Three biased qubits on a chain with antisymmetric exchange, and one mode with bond coupling

With Pauli matrices X, Y, Z and an untruncated oscillator a, in units of a's quantum,
H = 0.1(X₁ + X₂ + X₃) + 1.5(Z₁ + Z₂ + Z₃) + 0.25(X₁Z₂ − Z₁X₂ + X₂Z₃ − Z₂X₃) + a†a + 0.25(X₁Z₂ − Z₁X₂ − X₂Z₃ + Z₂X₃)(a + a†).
Bound the ground energy E from below, by sums of squares and by constraints on the ground state's moments.

Bounds are rounded outwards (lower ones down, upper ones up). Gaps and percentages come from the printed numbers.

H is real. A Ritz state with up to 8 quanta gives E ≤ −4.65352342, which is S ≈ 0.102 below the uncoupled level at −4.552. Dropping the square A†A with A = 0.25(X₁Z₂ − Z₁X₂ − X₂Z₃ + Z₂X₃) + a leaves −0.25 + 0.1(X₁ + X₂ + X₃) + 1.5(Z₁ + Z₂ + Z₃) + 0.25(X₁Z₂ − Z₁X₂ + X₂Z₃ − Z₂X₃) + 0.125(Y₁Y₂ − X₁X₃ − Z₁Z₃ + Y₂Y₃), so E ≥ −4.9311, a gap of 2.7 S.

Any other squares A†A may be dropped too, if what remains acts on the qubits alone. Letting A combine a, a† and qubit operators of the same symmetry gives −4.6573, closing 99% of that gap. Further terms in A, the best pair first, with the runners-up in brackets:
Z₂Z₃a and Z₂Z₃a†: −4.65377, 99.9% closed (in their place, the pair with Z₁Z₂Z₃a would reach about −4.65378 and that with Z₁Z₂a −4.65379).

Pruned and rounded, such a certificate is H = R + Σ Qᵢⱼvᵢ†vⱼ, with Q positive semidefinite and given by its lower triangle:
v = (X₁Z₂, iY₁Z₂, Z₁X₂, X₂Z₃, Z₂X₃, iZ₂Y₃, Z₁X₂Z₃, iZ₁Y₂Z₃, a, a†),
Q = [0.133; −0.123, 0.122; −0.051, 0.033, 0.067; −0.051, 0.032, 0.065, 0.067; 0.127, −0.118, −0.052, −0.052, 0.125; −0.121, 0.118, 0.032, 0.032, −0.116, 0.118; 0.163, −0.184, 0.027, 0.028, 0.154, −0.181, 0.391; −0.246, 0.24, 0.066, 0.065, −0.236, 0.236, −0.367, 0.482; 0.162, −0.091, −0.243, −0.243, 0.167, −0.09, −0.164, −0.182, 0.923; 0.088, −0.091, −0.007, −0.007, 0.083, −0.09, 0.164, −0.182, 0, 0.077].
Expanding reproduces H's terms with oscillators, here up to adjoints:
X₁Z₂a: 0.162 + 0.088 = 0.25
Z₁X₂a: −0.243 − 0.007 = −0.25
X₂Z₃a: −0.243 − 0.007 = −0.25
Z₂X₃a: 0.167 + 0.083 = 0.25
a†a: 0.923 + 0.077 = 1
iY₁Z₂a: 0.091 − 0.091 = 0
iZ₂Y₃a: 0.09 − 0.09 = 0
Z₁X₂Z₃a: −0.164 + 0.164 = 0
iZ₁Y₂Z₃a: 0.182 − 0.182 = 0
What remains is R = −1.582 + 0.1(X₁ + X₂ + X₃) + 1.198Z₁ + 0.766Z₂ + 1.214Z₃ + 0.25(X₁Z₂ − Z₁X₂ + X₂Z₃ − Z₂X₃) + 0.102Y₁Y₂ + 0.13(Z₁Z₂ − Z₁Z₃) − 0.254X₁X₃ − 0.236Y₁Y₃ + 0.104Y₂Y₃ + 0.132Z₂Z₃ − 0.48X₁X₂Z₃ − 0.39Y₁Y₂Z₃ − 0.472Z₁X₂X₃ − 0.372Z₁Y₂Y₃, whose lowest eigenvalue gives E ≥ −4.683. This short version closes 89% of the first gap.

Allowing every A that is linear in the oscillator is the same as minimizing ⟨H⟩ over moments of degree 2 with all ⟨A†A⟩ ≥ 0, and gives −4.65352356. An eigenstate also has ⟨[H, O]⟩ = 0.
A ground state has ⟨O†[H, O]⟩ ≥ 0 as well, since O cannot lower its energy. One case limits the fourth moment:
O = a²: ⟨0.5(X₁Z₂a†²a − Z₁X₂a†²a − X₂Z₃a†²a + Z₂X₃a†²a) + 2a†²a²⟩ ≤ 0.

In the table O runs over the products whose commutator fits the degree, and ⟨Oᵢ†[H, Oⱼ]⟩ is a positive matrix. A row keeps the bound from a subset of its constraints if that came out higher.
constraints | moments | lower bound | gap/S | time
degree 2: squares | 199 | −4.65352356 | 1.4e-6 | 60 ms
and [H, O] | 199 | −4.65352343* | 9.8e-8 | 80 ms
and O†[H, O] | 199 | −4.65352343* | 9.8e-8 | 0.5 s
degree 4: squares alone | 491 | −4.65352356 | 1.4e-6 | 0.5 s
and O†[H, O] for O = a² | 491 | −4.65352343* | 9.8e-8 | 0.6 s
and [H, O] | 491 | −4.65352343* | 9.8e-8 | 0.8 s
and O†[H, O] | 491 | −4.65352343* | 9.8e-8 | 8 s
*Proved, but the solver was too inaccurate to tell whether these constraints give more.
Squares of degree 4 alone gain nothing, as their quartic terms cannot cancel. The solver's residuals are bounded with the ground state's ‖aᵏψ‖ ≤ 1, which follows from taking those powers for O. Maximizing ⟨H⟩ under the last row's constraints gives E ≤ −4.6535232 with no trial state.

With ⟨H⟩ held below the Ritz bound, the sixth row encloses these moments of the equal mixture of ground states:
moment | first row's optimum (uncertified) | proved
⟨X₁⟩ | 0.088 | [0.0880, 0.0881]
⟨Z₁⟩ | −0.986 | [−0.9858, −0.9857]
⟨X₂⟩ | −0.064 | [−0.0641, −0.0640]
⟨Z₂⟩ | −0.960 | [−0.9605, −0.9604]
⟨X₃⟩ | −0.218 | [−0.2182, −0.2181]
⟨Z₃⟩ | −0.965 | [−0.9654, −0.9653]
⟨X₁Z₂⟩ | −0.096 | [−0.0958, −0.0957]
⟨Z₁X₂⟩ | 0.069 | [0.0691, 0.0692]
⟨X₂Z₃⟩ | 0.055 | [0.0549, 0.0550]